Bottom of the lowest band, from local energies, in a body-centred tetragonal lattice with space group I422

A particle in the infinite continuum has H = −∇² + V, where

V = −2 C₁ − 1.5 C₂
C₁ = cos x cos z + cos y cos z
C₂ = sin 2x sin y sin z − sin x sin 2y sin z

The coordinates are the phases bᵢ·r of the conventional cell's reciprocal basis, so ∇² = ∂x² + ∂y² + 0.75∂z², with energies in units of ħ²b₁²/2m. Reciprocal vectors G = (h, j, l) have integer entries with h + j + l even, and |G|² = h² + j² + 0.75l². Bound the least energy E₀, which is measured from V's mean.

Bounds are rounded outwards (lower ones down, upper ones up). Percentages come from the printed numbers.

Term by term V ≥ −(2×2 + 1.5×2) = −7, and subdividing the cell proves V ≥ v = −4.01. To improve on E₀ ≥ −4.01, write H = (∇ + ∇S)†·(∇ + ∇S) + ε, with S real and periodic. Here ε = V + ∇²S − |∇S|² is the local energy of exp(−S). The first term is nonnegative and annihilates exp(−S), so min ε ≤ E₀ ≤ max ε (Barta).

Build S from C₁ and C₂. Each symmetrized wave C below has −∇²C = tC, so its coefficient in ∇Cᵢ·∇Cⱼ is that in CᵢCⱼ times (tᵢ + tⱼ − t)/2.

wave | t | size at most
C₁ | 1.75 | 2
C₂ | 5.75 | 2
C₃ = cos x cos y | 2 | 1
C₄ = cos 2z | 3 | 1
C₅ = cos 2x + cos 2y | 4 | 2
C₆ = cos x cos y cos 2z | 5 | 1
C₇ = cos 2x cos 2z + cos 2y cos 2z | 7 | 2
C₈ = cos 3x cos y + cos x cos 3y | 10 | 2
C₉ = cos 3x cos y cos 2z + cos x cos 3y cos 2z | 13 | 2
C₁₀ = sin 3x sin y sin 2z − sin x sin 3y sin 2z | 13 | 2
C₁₁ = cos 4x + cos 4y | 16 | 2
C₁₂ = cos 3x cos 3y | 18 | 1
C₁₃ = cos 4x cos 2z + cos 4y cos 2z | 19 | 2
C₁₄ = cos 4x cos 2y + cos 2x cos 4y | 20 | 2
C₁₅ = cos 3x cos 3y cos 2z | 21 | 1
C₁₆ = cos 4x cos 2y cos 2z + cos 2x cos 4y cos 2z | 23 | 2

C₁² = 1/2 + C₃ + (1/2) C₄ + (1/4) C₅ + C₆ + (1/4) C₇, so |∇C₁|² = 7/8 + (3/4) C₃ + (1/8) C₄ − (1/16) C₅ − (3/4) C₆ − (7/16) C₇
C₁C₂ = (1/4) C₁₀, so ∇C₁·∇C₂ = −(11/16) C₁₀
C₂² = 1/4 − (1/4) C₃ − (1/4) C₄ − (1/8) C₅ + (1/4) C₆ + (1/8) C₇ + (1/4) C₈ − (1/4) C₉ − (1/8) C₁₁ − (1/4) C₁₂ + (1/8) C₁₃ + (1/8) C₁₄ + (1/4) C₁₅ − (1/8) C₁₆, so |∇C₂|² = 23/16 − (19/16) C₃ − (17/16) C₄ − (15/32) C₅ + (13/16) C₆ + (9/32) C₇ + (3/16) C₈ + (3/16) C₉ + (9/32) C₁₁ + (13/16) C₁₂ − (15/32) C₁₃ − (17/32) C₁₄ − (19/16) C₁₅ + (23/32) C₁₆

For S = s₁C₁ + s₂C₂, ε has mean −0.875 s₁² − 1.4375 s₂², and its terms include C₁ times −2 − 1.75 s₁ and C₂ times −1.5 − 5.75 s₂.

The coefficients −8/7 and −6/23 would make ∇²S cancel V. Tuned for a term-by-term estimate, S = −0.43 C₁ − 0.26 C₂ gives
ε = −0.2589625 − 1.2475 C₁ − 0.005 C₂ − 0.0584 C₃ + 0.0487125 C₄ + 0.04324375 C₅ + 0.08375 C₆ + 0.06188125 C₇ − 0.012675 C₈ − 0.012675 C₉ + 0.153725 C₁₀ − 0.0190125 C₁₁ − 0.054925 C₁₂ + 0.0316875 C₁₃ + 0.0359125 C₁₄ + 0.080275 C₁₅ − 0.0485875 C₁₆.
The waves add up to at most 3.670 in size, so E₀ ≥ −3.93.

Tuned for the true minimum, S = −0.66 C₁ − 0.16 C₂ gives
ε = −0.41795 − 0.845 C₁ − 0.58 C₂ − 0.2963 C₃ − 0.02725 C₄ + 0.039225 C₅ + 0.3059 C₆ + 0.183375 C₇ − 0.0048 C₈ − 0.0048 C₉ + 0.1452 C₁₀ − 0.0072 C₁₁ − 0.0208 C₁₂ + 0.012 C₁₃ + 0.0136 C₁₄ + 0.0304 C₁₅ − 0.0184 C₁₆.
Subdivision proves −1.86 ≤ ε ≤ 1.7 everywhere.

Since min ε is concave in S, it can be maximized numerically, and then proved by subdivision. The listed waves join S in order of their terms' sizes in the last ε above. The shortfall is measured from the upper end of −1.2161 ≤ E₀ ≤ −1.2160, which Ritz's method and a Schur complement give in 524 fully symmetric functions (the ground state is positive, so it has that symmetry).

waves in S | rounded coefficients of C₁, C₂ | E₀ ≥ | relative shortfall | time
C₁ and C₂ | −0.66, −0.16 | −1.86 | 53% | 85 ms
+ C₆, C₇ | −0.82, −0.17 | −1.59 | 31% | 1.6 s
+ C₃, C₅, C₁₀ | −0.87, −0.14 | −1.40 | 15% | 0.6 s
+ C₄, C₁₃, C₁₄, C₁₅, C₁₆ | −0.90, −0.16 | −1.37 | 13% | 0.7 s
+ C₈, C₉, C₁₁, C₁₂ | −0.89, −0.19 | −1.34 | 10% | 0.6 s
+ 16 more from the previous row's ε | −0.97, −0.20 | −1.276 | 4.9% | 0.98 s

Second-order perturbation theory gives −2²×(1/2)/1.75 − 1.5²×(1/4)/5.75 ≈ −1.2407, which is provably too low, by about 2.0% of |E₀|.

Scale V by λ, and compare the first row's bound and relative shortfall with those of the Schur complement on the 8 functions of least t, which lowers λV among the rest to a floor proved afresh for each λ. Barta's bounds use the unrounded coefficients.

λ | E₀ at most | floor of λV | rounded coefficients in S | Barta | Schur
0.25 | −0.078206 | −1.01 | −0.25, −0.058 | −0.2083 (166%) | −0.078227 (0.027%)
1 | −1.2160 | −4.01 | −0.66, −0.16 | −1.86 (53%) | −1.237 (1.7%)
4 | −9.90 | −16.1 | −1.5, −0.26 | −11.03 (11%) | −12.58 (27%)
16 | −51.4 | −64.1 | −3.1, −0.29 | −53.4 (3.9%) | −69.6 (35%)

Barta's bound is the higher only at λ = 4 and 16.